Building a superpotential for a double Gaussian well in two dimensions, one function at a time

In the continuum in two dimensions, H = −∇² + V(r) (ħ = 1, mass ½), with V(r) = −50e^(−r²) − 30e^(−4r²). Bound the lowest level E with m = 0 and with |m| = 1 by factorizing H. Errors are relative to the binding energy.

Bounds are rounded outwards (lower ones down, upper ones up). Errors come from the printed numbers, unless stated otherwise.

For m = 0 and any φ(r), let A = d/dr − 1/(2r) + φ. On reduced radial functions H = A†A + L, where L = V + φ′ + φ/r − φ², so E ≥ inf L (Barta), as A†A ≥ 0. If the solution of Au = 0 has a finite norm and energy, it gives the upper bound ⟨L⟩. Maximizing inf L is a convex problem. Of 27 candidate terms, each step adds the one that does best and can be rounded and proved in interval arithmetic, with near ties going to the shorter formula. A few of the others, picked by rank, are compared with it, using unrounded and uncertified optima. The tables give each step's bounds, L at a few radii, and the time to round and prove the lower bound. Errors are measured from the middle of the node count's interval.

1. Alone, r/(1 + r²) leaves an error of 0.61%. Using r e^(−r²) instead would make it 1.4 times as large, and using r/√(0.25 + r²) instead would make it 4.0 times as large. With φ = 11.5r/(1 + r²), L = 23/(1 + r²) − 155.25r²/(1 + r²)² − 50e^(−r²) − 30e^(−4r²) ≥ −57.3, tightest at r ≈ 0.28. Here u = √r (1 + r²)^(−5.75).
2. Adding r/√(1 + r²) removes 97% of the error. That gain would be 82% as large with r e^(−4r²), under 1% with 1/√r and under 1% with a constant. With φ = 7.2r/(1 + r²) + 4.32r/√(1 + r²), L = 8.64/√(1 + r²) + 14.4/(1 + r²) − 18.6624r²/(1 + r²) − 66.528r²/(1 + r²)^(3/2) − 66.24r²/(1 + r²)² − 50e^(−r²) − 30e^(−4r²) ≥ −56.9621, tightest at r ≈ 0.18 and 0.46. Here u = √r (1 + r²)^(−3.6) exp(−4.32√(1 + r²)).
3. Adding r e^(−r²) removes 30% of the error. That gain would be 37% as large with r/√(0.25 + r²), under 1% with 1/√r and under 1% with a constant. With φ = 8r/(1 + r²) + 4.25r/√(1 + r²) − 0.726r e^(−r²), L = 8.5/√(1 + r²) + 16/(1 + r²) − 18.0625r²/(1 + r²) − 72.25r²/(1 + r²)^(3/2) − 80r²/(1 + r²)² − 51.452e^(−r²) + 1.452r²e^(−r²) + 6.171r²e^(−r²)/√(1 + r²) + 11.616r²e^(−r²)/(1 + r²) − 0.527076r²e^(−2r²) − 30e^(−4r²) ≥ −56.9594, tightest at r ≈ 0.21.
4. Adding r e^(−4r²) removes 71% of the error. That gain would be 99.7% as large with r/√(0.25 + r²). With φ = 31r/(1 + r²) − 6.13r/√(1 + r²) − 11.599r e^(−r²) − 1.7464r e^(−4r²), φ′ = −31(1 + r)(r − 1)/(1 + r²)² − 6.13/(1 + r²)^(3/2) + 11.599(2r² − 1)e^(−r²) + 1.7464(8r² − 1)e^(−4r²) and L ≥ −56.9549, tightest at r ≈ 0.22 and 0.52.

A validated node count gives −56.9530805 < E < −56.9530804.
step | lower | error | upper | error | L(0.02) | L(0.12) | L(0.26) | L(0.43) | L(0.8) | time
1 | −57.3 | 0.61% | −56.931 | 0.039% | −57.00 | −57.11 | −57.29 | −56.91 | −51.60 | 20 ms
2 | −56.9621 | 0.016% | −56.95292 | 0.00028% | −56.9601 | −56.9615 | −56.9611 | −56.9612 | −56.475 | 70 ms
3 | −56.9594 | 0.011% | −56.953038 | 0.000075% | −56.9522 | −56.9564 | −56.9584 | −56.9515 | −56.745 | 0.1 s
4 | −56.9549 | 0.0032% | u ∉ L² | – | −56.9509 | −56.9532 | −56.9545 | −56.9534 | −56.9055 | 0.2 s

Refitting without one term multiplies the final unrounded error by 6.1 (r/(1 + r²)), 2.6 (r/√(1 + r²)), 3.9 (r e^(−r²)) and 3.7 (r e^(−4r²)). At step 4 the dual optimum (uncertified), the lowest-energy distribution that these terms can't rule out, puts probabilities 0.7601, 0.2382 and 0.0017 at r ≈ 0.209, 0.521 and 1.14. Its ⟨r⟩ ≈ 0.285 and ⟨V⟩ ≈ −67.0 compare with the true 0.278 and −67.0.

For |m| = 1, L = V + φ′ + 3φ/r − φ².

1. Alone, r/√(0.25 + r²) leaves an error of 4.3%. Using r/(0.25 + r²) instead would make it 3.5 times as large, and using r e^(−0.5r) instead would make it 3.5 times as large. With φ = 6r/√(0.25 + r²), L = 24/√(0.25 + r²) − 36r²/(0.25 + r²) − 6r²/(0.25 + r²)^(3/2) − 50e^(−r²) − 30e^(−4r²) ≥ −38.7, tightest at r ≈ 0.42. Here u = r^(3/2) exp(−6√(0.25 + r²)).
2. Adding r e^(−0.25r²) removes 73% of the error. That gain would be 62% as large with r/(4 + r²). With φ = 4r/√(0.25 + r²) + 3.43r e^(−0.25r²), L = 16/√(0.25 + r²) − 16r²/(0.25 + r²) − 4r²/(0.25 + r²)^(3/2) + 13.72e^(−0.25r²) − 1.715r²e^(−0.25r²) − 27.44r²e^(−0.25r²)/√(0.25 + r²) − 11.7649r²e^(−0.5r²) − 50e^(−r²) − 30e^(−4r²) ≥ −37.54, tightest at r ≈ 0.42 and 1.2. Here u = r^(3/2) exp(6.86e^(−0.25r²) − 4√(0.25 + r²)).
3. Adding r/√(4 + r²) removes 57% of the error. That gain would be 76% as large with r/(4 + r²). With φ = 3r/√(0.25 + r²) + 9.6r e^(−0.25r²) − 9.03r/√(4 + r²), φ′ = 6/(1 + 4r²)^(3/2) + 4.8(2 − r²)e^(−0.25r²) − 36.12/(4 + r²)^(3/2) and L ≥ −37.29, tightest at r ≈ 0.38 and 0.87.

A validated node count gives −37.10264 < E < −37.10263.
step | lower | error | upper | error | L(0.1) | L(0.27) | L(0.44) | L(0.64) | L(1) | time
1 | −38.7 | 4.3% | −37.00 | 0.28% | −33.1 | −37.2 | −38.6 | −36.4 | −30.6 | 30 ms
2 | −37.54 | 1.2% | −37.1002 | 0.0066% | −34.85 | −36.88 | −37.52 | −36.99 | −37.20 | 60 ms
3 | −37.29 | 0.50% | u ∉ L² | – | −35.99 | −37.06 | −37.24 | −37.06 | −37.01 | 0.1 s

At step 3 the dual optimum (uncertified), the lowest-energy distribution that these terms can't rule out, puts probabilities 0.8277, 0.1714 and 0.0009 at r ≈ 0.377, 0.877 and 22.2. Its ⟨r⟩ ≈ 0.482 and ⟨V⟩ ≈ −54.2 compare with the true 0.455 and −54.1.

These factorizations alone put the excitation energy between 19.66 and 19.86.